Temple and Schur bounds for Cu₅ as a 5-site fragment of the face-centred cubic lattice

All 5 sites are Cu²⁺ (s = 1/2). H = Σ J Sᵢ·Sⱼ over 5 bonds (model values, cm⁻¹):
J = 50 on 3–4
J = 40 on 1–3, 1–4, 2–4, 4–5
Bound E(S), the lowest energy of total spin S, and find the ground state's spin.

Bounds are rounded outwards (lower ones down, upper ones up), and the squared elements w and the terms of Schur's sum are rounded up. Errors and differences come from the printed numbers.

With S(…) summing spins, H is H₀ = 40 S₁·S₃ + 40 S(1,2,3,5)·S₄ plus V = 10 S₃·S₄. If S(1,3), S(1,3,5) and S(1,2,3,5) have spins a, b and c, H₀ has Kambe's levels ε = 20 a(a+1) − 20 c(c+1) + 20 S(S+1) − 45. Also 10 S₃·S₄ ≥ −10×(1/2)×(1/2 + 1) = −7.5.

By Weyl, a sector's nth level is at least its nth ε − 7.5; ρ is this bound for n = 2. Its first Kambe state has ⟨H⟩ = η ≥ E, where each bond of V adds J × projection factors × the dot product of the groups it joins. V's squared elements w to other states follow from 6j symbols, and only nonzero ones are listed. Temple gives E ≥ η − Σw/(ρ − η) if η < ρ. The Schur complement gives E ≥ L if L < ρ and Σ w/(ε − 7.5 − L) ≤ η − L.

S = 1/2, 5 multiplets: (a, b, c) = (0, 1/2, 1) at ε = −70, (0, 1/2, 0) at −30, (1, 1/2, 1) at −30, (1, 3/2, 1) at −30, …
  η = −70 + 0 = −70, and ρ = −37.5.
  To (1, 1/2, 1) at −30: w = 10²×1/12 < 8.3334
  To (1, 3/2, 1) at −30: w = 10²×1/24 < 4.1667
  To (1, 1/2, 0) at 10: w = 10²×1/16 = 6.25
  Temple: E ≥ −70 − 18.7501/32.5 ≥ −70.577.
  Schur: L = −70.465 works, as 8.3334/32.965 + 4.1667/32.965 + 6.25/72.965 ≤ 0.2528 + 0.1264 + 0.08566 = 0.46486 ≤ 0.465.

S = 3/2, 4 multiplets: (a, b, c) = (1, 3/2, 2) at ε = −50, (0, 1/2, 1) at −10, (1, 1/2, 1) at 30, (1, 3/2, 1) at 30.
  η = −50 + 10×(1/4)×(−3/2) = −53.75, and ρ = −17.5.
  To (0, 1/2, 1) at −10: w = 10²×5/32 = 15.625
  To (1, 1/2, 1) at 30: w = 10²×5/96 < 5.209
  To (1, 3/2, 1) at 30: w = 10²×5/192 < 2.605
  Temple: E ≥ −53.75 − 23.439/36.25 ≥ −54.397.
  Schur: L = −54.277 works, as 15.625/36.777 + 5.209/76.777 + 2.605/76.777 ≤ 0.4249 + 0.0679 + 0.034 = 0.5268 ≤ 0.527.

Diagonalization certifies −70.4296 ≤ E(1/2) ≤ −70.4295. Errors from that upper end, relative to η − E ≈ −70 + 70.4295 = 0.4295, with Schur and Ritz keeping the lowest Kambe states exactly:
  Weyl: ≥ −77.5 (1646%)
  Temple: ≥ −70.577 (34%)
  1 state: ≥ −70.465 (8.3%), ≤ −70 (100%)
  4 states: ≥ −70.440 (2.4%), ≤ −70.330 (23%)
With the true second level, about −37.500, in place of ρ, Temple's formula would give −70 − 18.7501/32.5 ≈ −70.577, an error of 34%.

For other spins Weyl gives E(5/2) ≥ 42.5 from (1, 3/2, 2). So S = 1/2 is lowest, by between −54.277 + 70.4295 = 16.1525 and −53.75 + 70.4296 = 16.6796 cm⁻¹.